Particular solutions in a convex pentagon

The vertices are A(1, 0), B(6, 0), C(7, 2), D(4, 4) and E(0, 1), anticlockwise. Enclose the lowest eigenvalues of the continuum −∇² with hard walls.

Bounds are rounded outwards (lower ones down, upper ones up), and the relative error ε is rounded up.

In polar coordinates about a corner, with θ = 0 on the next side and continuous across the polygon, write [ν] = J_ν(1.13r) sin νθ. If ν is a multiple of 180°/angle, this vanishes on both adjacent sides. The sum u of the terms below solves −∇²u = 1.13²u exactly, and is fitted to be small on the walls. Every fit starts from an accurate finite-element estimate of the level.

corner | angle | terms | r, θ at (4, 1.5) | value there
A | 135° | −0.29[4/3] − 0.42[8/3] − 2.39[4] | 3.354, 26.6° | −0.782
B | 116.57° | 2.03[1.544] − 1.98[3.088] + 0.08[4.633] | 2.500, 79.7° | 1.330
C | 97.13° | −0.97[1.853] − 1.81[3.707] | 3.041, 43.2° | −0.584
D | 109.44° | 1.99[1.645] − 0.12[3.289] | 2.500, 53.1° | 1.006
E | 81.87° | −0.91[2.199] − 1.13[4.397] | 4.031, 52.1° | 0.027

side | u at its midpoint, corner by corner | proved bound on its size along the side
AB | 0.4624 + 0.0637 − 0.5209 = 0.0052 | 0.012
BC | −0.4477 + 0.1301 + 0.3236 = 0.0060 | 0.013
CD | −0.4983 − 0.0157 + 0.5147 = 0.0007 | 0.016
DE | 0.2074 + 0.2692 − 0.4735 = 0.0031 | 0.011
EA | −0.039 + 0.193 − 0.138 = 0.016 | 0.021

On the disc of radius 1.5 about (4, 1.5), the angular mean of u is 0.997 J₀(1.13r), whose square integrates to 0.997²π×1.5²(J₀² + J₁²), with J₀ = 0.401 and J₁ = 0.577 at the rim. So ‖u‖ ≥ 1.86. Then ε = (wall maximum)√area/‖u‖ ≤ 0.021√17.5/1.86 ≤ 0.048, and Moler–Payne puts a level between 1.13²/(1 ± ε), in [1.21, 1.35]. It is λ₁, since finite elements prove λ₂ ≥ 2.45. Longer sums, with the wavenumber refitted, give:

terms | relative error ε | lower | upper | time
16 | 0.027 | 1.247 | 1.317 | 0.2 s
24 | 0.00095 | 1.2800 | 1.2825 | 0.2 s
32 | 9.5×10⁻⁵ | 1.28115 | 1.28140 | 0.3 s
40 | 2.0×10⁻⁶ | 1.2812710 | 1.2812763 | 0.3 s
48 | 3.9×10⁻⁷ | 1.28127314 | 1.28127414 | 0.4 s

With one corner left out and all 32 terms placed at the others, ε is 0.0097 without B (ν = 1.544), 0.0081 without D (ν = 1.645), 0.0057 without A (ν = 4/3), 0.0014 without C (ν = 1.853) and 0.00021 without E (ν = 2.199).

Higher levels are enclosed in the same way, and numbered by finite-element bounds on their neighbours.

level | the one before ≤ | the next ≥ | ε, 48 terms | enclosure
2 | 1.29 | 3.53 | 2.3×10⁻⁶ | 2.474052 to 2.474064
3 | 2.48 | 4.15 | 6.1×10⁻⁶ | 3.570570 to 3.570614
4 | 3.58 | 5.44 | 1.1×10⁻⁵ | 4.202161 to 4.202254